A static Holstein distortion of the t–J model on the chain of edge-sharing hexagons at n = 3/4

Spin-½ electrons move on an infinite one-dimensional lattice with sites A, B, C, D, E, F, G and L in each cell, and the operators c are projected so that no site is doubly occupied. Each cell's bonds, with the far end's cell offset in brackets, are of two types:
  α (legs): A–B, B–E, C–D, D–G, E–F, G–L, F–A(1), L–C(1)
  β (rungs): A–C, E–G
Coordination numbers are 3 for A, C, E and G, and 2 for B, D, F and L.

  H = Σ_bonds [−t T_ij + J(S_i·S_j − (1/4) n_i n_j)],

with T_ij = Σ_σ (c†_iσ c_jσ + h.c.), n_i = n_i↑ + n_i↓ and S_i the spin at i. Here t = 1 and J = 0.5. There are n = 3/4 electrons per site, or 6 per cell, and e is the ground-state energy per site. A static distortion adds u n_i to H on A and C, and subtracts it on E and G, at an elastic cost Ku² per site, with |u| ≤ 4. For which K does the minimum of Φ = e(u) + Ku² provably lie at u ≠ 0, and where?

Bounds on e, Φ and |u| are rounded outwards (lower ones down, upper ones up), and the limits on K down. Gaps come from the printed numbers.

Lower bounds come from Anderson's argument. In a symmetry-averaged state equivalent terms have equal means, so one cell of H − μ Σ n_i has the same mean as any cluster operator h with the same total coefficient for each type of term. That mean is at least the lowest level of h over all particle numbers. The equivalent sites are A ~ C ~ E ~ G and B ~ D ~ F ~ L. At u ≠ 0 only the symmetries that keep the distortion count, so some types split. The coefficients are optimized on the sites A0 B0 C0 E0 G0, and then on B0 D0 E0 F0 G0 L0 A1 B1 C1 D1, there with T_ij and S_i·S_j allowed on further pairs, in 5 s a point. Sites are named by position, so B1 is site B of cell 1. Upper bounds are from matrix-product states of bond dimension up to 56. The gap between the two is given relative to the energy 0.6091 that the undistorted trial state gains over uncorrelated sites, filled at random. At u = 0 these have energy −0.0879.

At u = 0, with sites numbered from 1 as listed, the coefficients on five sites, at μ = 1.03, round to
  h = −8(T_12 + T_24)/2 − 2(T_13 + T_45)/2 + 4(S_1·S_2 + S_2·S_4)/2 + (S_1·S_3 + S_4·S_5)/2 − (n_1 n_2 + n_2 n_4)/2 − 0.25(n_1 n_3 + n_4 n_5)/2 − 4.08(n_1 + n_4)/2 − 0.04(n_3 + n_5)/2 − 4.12 n_2.
With 0, 1, 2, … electrons the lowest levels are about 0.00, −8.88, −12.45, −12.910, −12.911, −11.86. The proved minimum gives e ≥ [−12.9113 + 1.03 × 6]/8 ≥ −0.8415. A separate certificate, not shown, has less rounded coefficients, and its own minimum over all particle numbers gives −0.8414.

At u = 2, the coefficients on five sites, at μ = 1.44, round to
  h = −4 T_12 − 4 T_24 − T_13 − T_45 + 2 S_1·S_2 + 2 S_2·S_4 + 0.5 S_1·S_3 + 0.5 S_4·S_5 − 0.5 n_1 n_2 − 0.5 n_2 n_4 − 0.125 n_1 n_3 − 0.125 n_4 n_5 + 0.57 n_1 + 0.55 n_3 − 6.56 n_4 − 0.32 n_5 − 5.76 n_2.
The levels are about 0.00, −10.92, −16.39, −16.755, −16.753, −15.14. The proved minimum gives e ≥ [−16.7552 + 1.44 × 6]/8 = −1.0144.

The table's other lower bounds, including all those on 10 sites, come from separate certificates that are not shown. Unless stated otherwise, what follows uses the better lower bound in each row.
u | lower bound, 5 sites | lower bound, 10 sites | upper bound | gap
0 | −0.8414 | −0.7345 | −0.6970 | 6.2%
0.25 | −0.8447 | −0.7379 | – | –
0.5 | −0.8541 | −0.7481 | −0.7173 | 5.1%
1 | −0.8891 | −0.7879 | −0.7652 | 3.7%
1.5 | −0.9434 | −0.8499 | −0.8340 | 2.6%
2 | −1.0144 | −0.9287 | −0.9174 | 1.9%
2.5 | −1.0987 | −1.0194 | −1.0111 | 1.4%
3 | −1.1930 | −1.1184 | −1.1122 | 1.0%
4 | −1.4012 | −1.3324 | – | –

The lattice distorts if some trial state has Φ below the lower bound at u = 0:
  u = 0.5: −0.7173 is too high
  u = 1: (−0.7345 + 0.7652)/1² proves it for K < 0.030
  u = 1.5: (−0.7345 + 0.8340)/1.5² proves it for K < 0.044
  u = 2: (−0.7345 + 0.9174)/2² proves it for K < 0.045
  u = 2.5: (−0.7345 + 1.0111)/2.5² proves it for K < 0.044
  u = 3: (−0.7345 + 1.1122)/3² proves it for K < 0.041
So u ≠ 0 for every K < 0.045. The bound from five sites would reach K < 0.030. If the trial energy at u = 0 were exact, the limit would be 0.081.

A symmetry reverses u, and e is concave in u since H is linear in it. So between grid points e lies above the chords of the lower bounds. At K = 0.037 the best trial state has Φ ≤ −1.0111 + 0.037 × 2.5² ≤ −0.7798.
range of u | slope of the chord | Φ is at least | verdict
0 to 0.25 | −0.0136 | −0.7358 | excluded
0.25 to 0.5 | −0.0408 | −0.7389 | excluded
0.5 to 1 | −0.0796 | −0.7509 | excluded
1 to 1.5 | −0.124 | −0.7667 | excluded
1.5 to 2 | −0.1576 | −0.7807 | possible
2 to 2.5 | −0.1814 | −0.7883 | possible
2.5 to 3 | −0.198 | −0.7893 | possible
3 to 4 | −0.214 | −0.7854 | possible
Solving for the crossings, and rounding outwards, leaves 1.92 ≤ |u| ≤ 3.3.

At K = 0.025, u = 3 gives Φ ≤ −0.8872, which leaves 2.87 ≤ |u| ≤ 4. At K = 0.07, u = 0.5 gives Φ ≤ −0.6998, which leaves |u| ≤ 1.41. At K = 0.2, u = 0 gives Φ ≤ −0.6970, which leaves |u| ≤ 0.51.